Two-photon Rabi model with a Kerr term: can a converged truncation be trusted?

A doublet (σz = ±1, σ₊ = σ₋† = |↑⟩⟨↓|) couples to an untruncated oscillator a. In units of a's quantum,
H = a†a + 10σz + 0.001a†²a² + 0.55(a² + a†²)(σ₊ + σ₋).
Among the states that H connects to |1,↓⟩ (one quantum), the lowest level seems to settle when a few are kept. Is that plateau the sector's ground energy?

Bounds are rounded outwards (lower ones down, upper ones up). Gaps and percentages come from the printed numbers, and the percentage for the plateau is rounded up.

a²σ₊ annihilates |1,↓⟩, and a†²σ₊ and a†²σ₋ alternately generate |1,↓⟩, |3,↑⟩, |5,↓⟩, |7,↑⟩, |9,↓⟩, …. In this chain d(n) = ⟨n|H|n⟩ and β(n) = ⟨n−1|H|n⟩², counting sites from 0.
|4j+1,↓⟩: d(2j) = (4j+1) − 10 + 0.001(4j+1)(4j) = 0.016j² + 4.004j − 9, β(2j) = 0.3025(4j+1)(4j).
|4j+3,↑⟩: d(2j+1) = (4j+3) + 10 + 0.001(4j+3)(4j+2) = 0.016j² + 4.02j + 13.006, β(2j+1) = 0.3025(4j+3)(4j+2).
Thus d = −9, 13.006, −4.98, 17.042, −0.928, 21.11, 3.156, 25.21, … and β = 0, 1.815, 6.05, 12.705, 21.78, 33.275, 47.19, 63.525, ….

Cut after sites 1, 2, 3, 4, 6 and 8, the chain gives the upper bounds −9.08217067, −9.08801585, −9.08886248, −9.08897454, −9.08899835 and −9.08899930.

Further along, a flat wave of alternating sign has about this energy:
n | (d(n) + d(n+1))/2 | β(n+1) | β(n+2) | mean d minus both √β
2 | 6.031 | 12.705 | 21.78 | −2.20
4 | 10.091 | 33.275 | 47.19 | −2.55
10 | 22.463 | 153.065 | 181.5 | −3.38
20 | 43.723 | 546.315 | 598.95 | −4.12
40 | 88.643 | 2058.815 | 2159.85 | −3.21
100 | 242.603 | 12404.315 | 12650.55 | 18.8
200 | 563.203 | 49006.815 | 49495.05 | 119
400 | 1444.403 | 194811.815 | 195784.05 | 561

For any weight q > 0, a link can lower the energy by at most qψ(n)² + (β/q)ψ(n−1)², by a completed square. So H ≥ diag R, with R(n) = d(n) − q(n) − β(n+1)/q(n+1) and q(0) = 0. The weights q(2j) = 0.5(4j+1) and q(2j+1) = 0.625(4j+3) give, for n ≥ 1,
R(2j) = 0.016j² + 4.004j − 9 − 0.5(4j+1) − 0.484(4j+2) = 0.016j² + 0.068j − 10.468,
R(2j+1) = 0.016j² + 4.02j + 13.006 − 0.625(4j+3) − 0.605(4j+4) = 0.016j² − 0.9j + 8.711.
So the lowest energy is E ≥ R(2) = −10.384.

Now keep up to 15 sites exact. Beyond site 14, R(n) ≥ R(16) = −8.9 ≥ x = −9.08901, so there the pivots of H − x, eliminated inwards by p(n) = d(n) − x − β(n+1)/p(n+1), are at least q(n). From q(15) = 19.375, rounding down:
p(14): 28.90101 − 281.325/19.375 → 14.38101
p(13): 46.79101 − 245.63/14.38101 → 29.71084
p(12): 24.68901 − 212.355/29.71084 → 17.54161
p(11): 42.59501 − 181.5/17.54161 → 32.24818
p(10): 20.50901 − 153.065/32.24818 → 15.76254
p(9): 38.43101 − 127.05/15.76254 → 30.37076
p(8): 16.36101 − 103.455/30.37076 → 12.9546
p(7): 34.29901 − 82.28/12.9546 → 27.94759
p(6): 12.24501 − 63.525/27.94759 → 9.972
p(5): 30.19901 − 47.19/9.972 → 25.46675
p(4): 8.16101 − 33.275/25.46675 → 6.8544
p(3): 26.13101 − 21.78/6.8544 → 22.95348
p(2): 4.10901 − 12.705/22.95348 → 3.55549
p(1): 22.09501 − 6.05/3.55549 → 20.39341
p(0): 0.08901 − 1.815/20.39341 → 0.00001
All are positive, so E ≥ −9.08901. Each row below is a separate certificate, whose pivots keep more digits than the worked ones. With S = d(0) − E ≈ 0.0890:
last site kept | lower (pivots) | upper (chain cut there) | gap/S | time
1 | −10.39 (tail) | −9.08 | 15 | 3 ms
3 | −10.27 (tail) | −9.08 | 13 | 4 ms
5 | −10.12 (tail) | −9.08 | 12 | 4 ms
8 | −9.73 (tail) | −9.08 | 7.3 | 4 ms
11 | −9.49 (tail) | −9.08 | 4.6 | 4 ms
14 | −9.0889993616 | −9.0889993613 | 3.4e-9 | 6 ms
(tail): set by the least R further out.

So the plateau is the lowest level, to within 0.00007% of S. The last trial state peaks on site 0, |1,↓⟩, with ⟨a†a⟩ ≈ 1.02 and ⟨σz⟩ ≈ −0.991 (uncertified). The first bound is short by 1455% of S.